Replacing the long-range repulsion in aniline by a short-range lower bound

The molecule is C₆H₇N, with the SMILES Nc1ccccc1. Its seven heavy atoms, numbered in that order, have one π orbital each, and the seven bonds are 1–2–…–7 and 2–7. The Hamiltonian is H = −t Σ hᵢⱼ + Σ εᵢnᵢ + U Σ nᵢ↑nᵢ↓ + Σ Vᵢⱼ(nᵢ − zᵢ)(nⱼ − zⱼ), where hᵢⱼ = Σσ (c†ᵢσ cⱼσ + h.c.) hops along a bond. Here t = 2.4 eV and U = 11.26 eV. The site energy εᵢ is −10 eV on nitrogen 1, and 0 elsewhere. The core charge zᵢ is 2 on atom 1, and 1 elsewhere. The geometry is idealized as flat, with bonds of 1.4 Å, regular rings and radial bonds from the rings. The last sum has each pair of atoms once. At r Å apart, Vᵢⱼ is Ohno's form U/√(1 + (Ur/14.4)²) rounded to 0.01 eV, which at the shortest distances gives 7.59 eV at 1.40 Å, 5.25 eV at 2.425 Å and 4.68 eV at 2.80 Å.

E₀ is the lowest energy of this finite Pariser–Parr–Pople model with eight π electrons. How much of the repulsion can a short-range model keep, while staying below it as an operator?

Bounds are rounded outwards (lower ones down, upper ones up), and the uniform repulsion W is rounded down. Errors come from the printed numbers.

Up to one-body terms the repulsion is ½Σᵢⱼ Vᵢⱼnᵢnⱼ, with Vᵢᵢ = U. Its rows for inequivalent atoms are:
atom 1: 11.26, 7.59, 5.25, 3.67, 3.28, 3.67, 5.25
atom 2: 7.59, 11.26, 7.59, 5.25, 4.68, 5.25, 7.59
atom 3: 5.25, 7.59, 11.26, 7.59, 5.25, 4.68, 5.25
atom 4: 3.67, 5.25, 7.59, 11.26, 7.59, 5.25, 4.68
atom 5: 3.28, 4.68, 5.25, 7.59, 11.26, 7.59, 5.25

Put xᵢ = nᵢ − ρᵢ, with ρ = (1.83, 1, 1.08, 0.98, 1.05, 0.98, 1.08) rounded from the symmetry-averaged density of H's numerical ground state and adjusted so that Σxᵢ = 0; all eigenvalues below are on such neutral vectors. If V − W is positive semidefinite on them, dropping ½x·(V − W)x can only lower the energy. This is Onsager's argument, and it leaves the repulsion W and a one-body potential. The simpler model's ground state, tried in the full H, also gives an upper bound. A uniform on-site W can be as large as V's least eigenvalue, 1.843 eV, whose charge pattern is (0.12, −0.52, 0.40, −0.37, 0.35, −0.37, 0.40). With W = 1.84 eV, the dropped term's mean in H's numerical ground state is spread over V's eigenvectors as follows.

eigenvalue v | ⟨x²⟩ along it | ½(v − 1.84)⟨x²⟩
1.843 | 0.8609 | 0.001
2.764 | 0.5480 | 0.253
3.100 | 0.5493 | 0.346
5.253 | 0.2762 | 0.471
8.920 | 0.2110 | 0.747
11.455 | 0.1518 | 0.730

A small semidefinite program then chooses, for each of two ranges, a W that is positive semidefinite on neutral vectors and makes that mean nearly least, and V − W ⪰ 0 is checked exactly after rounding. The table has one entry of each symmetry class where some W isn't 0.

atom or pair | V | W on-site | W up to one bond
1 | 11.26 | 6.36 | 5.11
2 | 11.26 | 0.70 | 1.20
3 | 11.26 | 2.98 | 6.00
4 | 11.26 | 0.91 | 6.00
5 | 11.26 | 2.86 | 1.66
1–2 | 7.59 | 0 | −0.49
2–3 | 7.59 | 0 | 0.57
3–4 | 7.59 | 0 | 2.91
4–5 | 7.59 | 0 | 0.69

Each interacting model's energy is certified by Cholesky factorization in every spin sector, in about 0.4 s. The best determinant found gives −23.049 eV, which is 0.798 eV above the last row's upper bound. Errors are measured from that bound, as shares of this correlation energy.

W | largest eigenvalue of V − W | dropped term's mean in H's state | Σ⟨nᵢ↑nᵢ↓⟩ in the simpler model | E₀ ≥ | E₀ ≤ | lower bound's error
none (Hartree) | 11.46 | 4.938 | 2.35 | −29.701 | −22.573 | 734%
uniform on-site | 9.62 | 2.548 | 2.23 | −26.803 | −23.307 | 370%
on-site | 8.78 | 2.163 | 2.27 | −26.337 | −23.433 | 312%
up to one bond | 8.12 | 0.768 | 2.19 | −24.744 | −23.669 | 112%
all of V | 0.00 | 0.000 | 2.14 | −23.848 | −23.847 | –

Cutting V off in the fluctuations x, while keeping the one-body potential, isn't safe. Taking U alone or U and the bonds' Vᵢⱼ as W leaves least eigenvalues of −9.42 and −10.10 eV in V − W, and gives energies of about −17.090 and −27.193 eV, the first of which is above E₀.